Rydberg blockade on a 13-site patch of the honeycomb lattice, at detuning Δ = 1.5

13 atoms sit on a triangular grid of spacing 1 (dots are empty):
   1   2   .   .
 3   .   4   .
   5   6   .   7
 8   .   9  10
  11  12   .   .
13   .   .   .
A radius of 1.9 blockades 34 pairs. No such pair may be doubly excited. In units of half the Rabi frequency, H = −Σ σˣᵢ − Δk on the allowed configurations, where k counts excited atoms and Δ = 1.5. Bound the lowest energy E₀.

Bounds, including those on Hψ/ψ, ⟨k⟩ and the cliques' levels, are rounded outwards (lower ones down, upper ones up). Widths come from the printed bounds.

Keeping the blockade only inside the cliques {1,2,3}, {4,5,6,9}, {7,10}, {8,11,12,13} enlarges the space, which can only lower the energy. Each clique is then a superatom whose drive grows as √size, with lowest level −(1.5 + √(2.25 + 4×4))/2 > −2.887, −(1.5 + √(2.25 + 4×3))/2 > −2.638 and −(1.5 + √(2.25 + 4×2))/2 > −2.351, so E₀ ≥ −2×2.887 − 2.638 − 2.351 = −10.763.

Off-diagonal elements are ≤ 0, so E₀ ≥ min Hψ/ψ for any ψ > 0 (Barta). The N(k) configurations with k excitations leave at most F(k) atoms free to be excited. Take ψ = 0.83ᵏ. Then Hψ/ψ (last column) is lowest for an excited set that leaves the most free:
k | N | such a set | its free atoms | F | −k/0.83 − 1.5k − 0.83F ≥
0 | 1 | {} | {1…13} | 13 | −10.79
1 | 13 | {7} | {1,2,3,5,6,8,11,12,13} | 9 | −10.18
2 | 44 | {1,7} | {6,8,11,12,13} | 5 | −9.56
3 | 43 | {1,6,7} | {11,13} | 2 | −9.78
4 | 7 | {1,6,7,11} | {} | 0 | −10.82
So this ψ gives E₀ ≥ −10.82. From above, ψ = 0.95ᵏ weights the rows by N×0.9025ᵏ ≈ 1, 11.7, 35.8, 31.6, 4.64. The unrounded weights give ⟨k⟩ ≥ 2.320, so E₀ ≤ −(1.5 + 2/0.95)⟨k⟩ ≤ −8.36.

Now let ψ be any function of k. Barta gives E₀ ≥ −9.94 if every ratio r(k) = ψ(k+1)/ψ(k) has F(k)r(k) ≤ 9.94 − 1.5k − k/r(k−1). Rounding each down:
  r(0) = 9.94/13 → 0.764
  r(1) = (9.94 − 1.5 − 1/0.764)/9 → 0.792
  r(2) = (9.94 − 3 − 2/0.792)/5 → 0.882
  r(3) = (9.94 − 4.5 − 3/0.882)/2 → 1.019
and finally 9.94 − 6 − 4/1.019 ≈ 0.015 ≥ 0. This is a tridiagonal eigenproblem with squared off-diagonals (k+1)F(k) = 13, 18, 15, 8. Rayleigh's upper bound replaces F(k) by its mean (k+1)N(k+1)/N(k), giving 13, 2²×44/13 ≈ 13.5, 3²×43/44 ≈ 8.80, 4²×7/43 ≈ 2.60.

Or each excited atom brings its own factor:
atoms | neighbours | factor | true occupation ≈
7 | 7: {4,9,10} | 1.1 | 0.44
13 | 13: {8,11,12} | 0.87 | 0.46
1 | 1: {2,3,4,5} | 0.87 | 0.17
2 | 2: {1,3,4,6} | 0.87 | 0.38
10 | 10: {6,7,9,12} | 0.95 | 0.25
3 | 3: {1,2,5,6,8} | 0.87 | 0.13
11 | 11: {5,8,9,12,13} | 0.87 | 0.12
4 | 4: {1,2,5,6,7,9} | 0.87 | 0.11
8 | 8: {3,5,6,11,12,13} | 0.41 | 0.02
12 | 12: {6,8,9,10,11,13} | 0.77 | 0.09
5 | 5: {1,3,4,6,8,9,11} | 0.87 | 0.33
9 | 9: {4,5,6,7,10,11,12} | 0.41 | 0.02
6 | 6: {2,3,4,5,8,9,10,12} | 0.77 | 0.13
Of the 108 configurations, none is worse than the first of these three:
  {2,8,9} excited, none free: −4.5 − 1/0.87 − 2/0.41 ≥ −10.528
  {1,8,9} excited, none free: −4.5 − 1/0.87 − 2/0.41 ≥ −10.528
  {2,5,7,12} excited, none free: −6 − 2/0.87 − 1/1.1 − 1/0.77 ≥ −10.507
So E₀ ≥ −10.528, against −10.82 with one factor.

Barta's and Rayleigh's bounds, each optimized separately, with parameters counted after symmetry and widths relative to the 2.8249 that driving provably gains below −6:
  ψ(k), from the two tridiagonal eigenvalues (4 parameters): [−9.9351, −8.4825], 51%
  a factor per excited atom (13 parameters): [−10.5041, −8.6854], 64%
  × a function of k (16 parameters): [−9.7788, −8.7159], 38%
  × a factor per free atom (28 parameters): [−9.0305, −8.8080], 7.9%
  × pair factors at distance 2 in the blockade graph (55 parameters): [−8.9231, −8.8173], 3.7%
  eigenvector (all 108 configurations): [−8.8250, −8.8249]

Eigenvectors also give E₀ ≥ −8.1896 at Δ = 1.25 and −9.5189 at 1.75. By concavity in Δ, the ground state's ⟨k⟩ lies between 4(8.8249 − 8.1896) = 2.5412 and 4(9.5189 − 8.8249) = 2.776.